From density inequalities to an energy bound: No³⁹⁺

The nobelium ion No³⁹⁺ has 63 electrons and a fixed nucleus, with H = Σᵢ(−½∇ᵢ² − 102/rᵢ) + W (continuum, nonrelativistic, atomic units), where W sums 1/rᵢⱼ over 1953 pairs. A state with density ρ has kinetic energy T ≥ K∫ρ^(5/3) with K = 2.235 (Lieb–Thirring, with Frank, Hundertmark, Jex and Nam's constant), and ⟨W⟩ ≥ D(ρ) − C∫ρ^(4/3) with C = 1.68 (Lieb–Oxford), where D is the Hartree energy. Use them to bound No³⁹⁺'s lowest energy E.

Bounds are rounded outwards (lower ones down, upper ones up). Gaps and percentages come from the printed numbers.

The Hartree–Fock determinant [Kr] 4d¹⁰ 4f¹⁴ 5s² 5p ²P° gives E ≤ −32035. It has T = 32035 against K∫ρ^(5/3) = 23856, and a repulsion 459 below its Hartree energy against the allowance C∫ρ^(4/3) = 1005 (ρ spherically averaged). So Lieb–Thirring gives away 8179, or 26% of T, and Lieb–Oxford 546.

Without W, Lieb–Thirring gives E ≥ −1.471 × 102² × 63^(1/3) ≥ −60897, where the exact shells give −102²(2/2 + 8/8 + 18/18 + 32/32 + 3/50) ≥ −42241. To keep W, use D(ρ) ≥ ∫Vρ − D(σ), which drops D(ρ − σ) ≥ 0. Here σ is a sum of Gaussians of charges q and radii a, with the potential V = Σq erf(r/a)/r. Then E ≥ 63μ − D(σ) + ∫min[Kρ^(5/3) − Cρ^(4/3) − (102/r − V + μ)ρ], minimized over ρ at each point. With (q, a) = (0.93, 0.0051), (5.5, 0.024), (18.7, 0.076), (37.8, 0.21) and μ = −74, E ≥ −48419. That is still 6178 below the bare shells.

Instead, apply Lieb–Thirring only to a share ε of T, just to tame the concave term, and keep the rest exact. As f(ρ) = εKρ^(5/3) − Cρ^(4/3) ≥ −C²ρ/(4εK), that costs about εT + 63C²/(4εK) = 32035ε + 19.9/ε, which suggests ε ≈ 0.025. The full bound is best at ε = 0.024, which leaves 63 electrons in h = −0.488∇² − 102/r + V − C²/(0.096K), a shift of about 13.2. Then (q, a) = (1.2, 0.0084), (5.1, 0.033), (14.2, 0.087), (34.6, 0.23), (7.8, 0.38) gives D(σ) ≤ 9215.52 (the unrounded sum of self-energies near 68.4, 314, 925, 2077, 63.9 and cross terms near 203, 220, 204, 27.8, 878, 857, 118, 2255, 321, 686) and, per electron, the lower bounds 1s² −4714.18, 2s² −880.01, 2p⁶ −855.26, 3s² −271.51, 3p⁶ −259.37, 3d¹⁰ −236.83, 4s² −113.32, 4p⁶ −107.56, 4d¹⁰ −96.82, 4f¹⁴ −81.94, 5s² −65.66, 5p −63.04, so E ≥ −23969.20 − 9215.52 ≥ −33185.

A better line under f is a tangent to its convex envelope g, taken at the local value of σ: f(ρ) ≥ g(σ) + g′(σ)(ρ − σ). For ε = 0.034, g = f above ρ = (C/(2εK))³ = 1351, where the determinant has about 17 electrons. Now h = −0.483∇² − 102/r + V + g′(σ), with (q, a) = (0.16, 0.0044), (1.2, 0.01), (5.5, 0.035), (15.3, 0.093), (40.2, 0.25). The tables give its terms at a few radii (adding V's parts as rounded), and then its filled levels beside the unscreened ones.

r | σ | V | g′(σ)
0.01 | 106000 | 16 + 101 + 173 + 185 + 181 = 656 | 178
0.02 | 24300 | 8 + 60 + 160 + 183 + 181 = 592 | 41.4
0.05 | 6000 | 3 + 24 + 105 + 169 + 179 = 480 | 1.12
0.1 | 1480 | 2 + 12 + 55 + 133 + 172 = 374 | −9.08
0.2 | 277 | 0.8 + 6.0 + 27.5 + 76.3 + 149.2 = 259.8 | −9.29
0.5 | 8.46 | 0.3 + 2.4 + 11.0 + 30.6 + 80.0 = 124.3 | −9.29
1 | under 0.001 | 0.2 + 1.2 + 5.5 + 15.3 + 40.2 = 62.4 | −9.29

subshell | electrons | −102²/(1.932n²) | determinant's orbital energy | level ≥
1s | 2 | −5385 | −4652 | −4591.31
2s | 2 | −1346 | −871 | −864.77
2p | 6 | −1346 | −846 | −842.98
3s | 2 | −598 | −265 | −265.99
3p | 6 | −598 | −253 | −254.95
3d | 10 | −598 | −230 | −234.25
4s | 2 | −337 | −105 | −109.28
4p | 6 | −337 | −98.9 | −103.83
4d | 10 | −337 | −87.9 | −93.51
4f | 14 | −337 | −72.7 | −78.77
5s | 2 | −215 | −53.6 | −62.38
5p | 1 | −215 | −51.1 | −59.87

With D(σ) ≤ 9283.65 (the unrounded sum of self-energies near 2.32, 57.4, 345, 1004, 2579 and cross terms near 19.8, 28.1, 29.7, 29.0, 205, 221, 218, 956, 988, 2602) and ∫[σg′(σ) − g(σ)] ≤ 271.27, E ≥ −23438.27 − 9283.65 − 271.27 ≥ −32994. Other shares, with σ refitted, give:

ε | constant shift: E ≥ | tangent: E ≥ | gain
0.009 | −34076 | −34070 | 6
0.02 | −33219 | −33132 | 87
0.07 | −34241 | −33200 | 1041
0.1 | −35287 | −33455 | 1832

Evaluating each step in the determinant splits the gap (uncertified):

step | constant, ε = 0.024 | tangent, ε = 0.034
Lieb–Oxford | 546 | 546
Lieb–Thirring on εT | 196 | 278
replacing f by a line | 397 | 125
D(ρ − σ) | 1 | 2
the rest (orbital relaxation, mesh and rounding) | 10 | 8

The pointwise, constant and tangent bounds miss the determinant by 51%, 3.6% and 3.0% of its energy. In the last, Lieb–Oxford causes 57% of the gap. The bound −32994 closes 91% of the bare shells' gap. Onsager's smearing, which needs no share of T, gives the best bound, E ≥ −32476. The pointwise, constant and tangent bounds took 0.5, 2 and 11 seconds, but the constant one started from the σ of Onsager's bound, which took 7.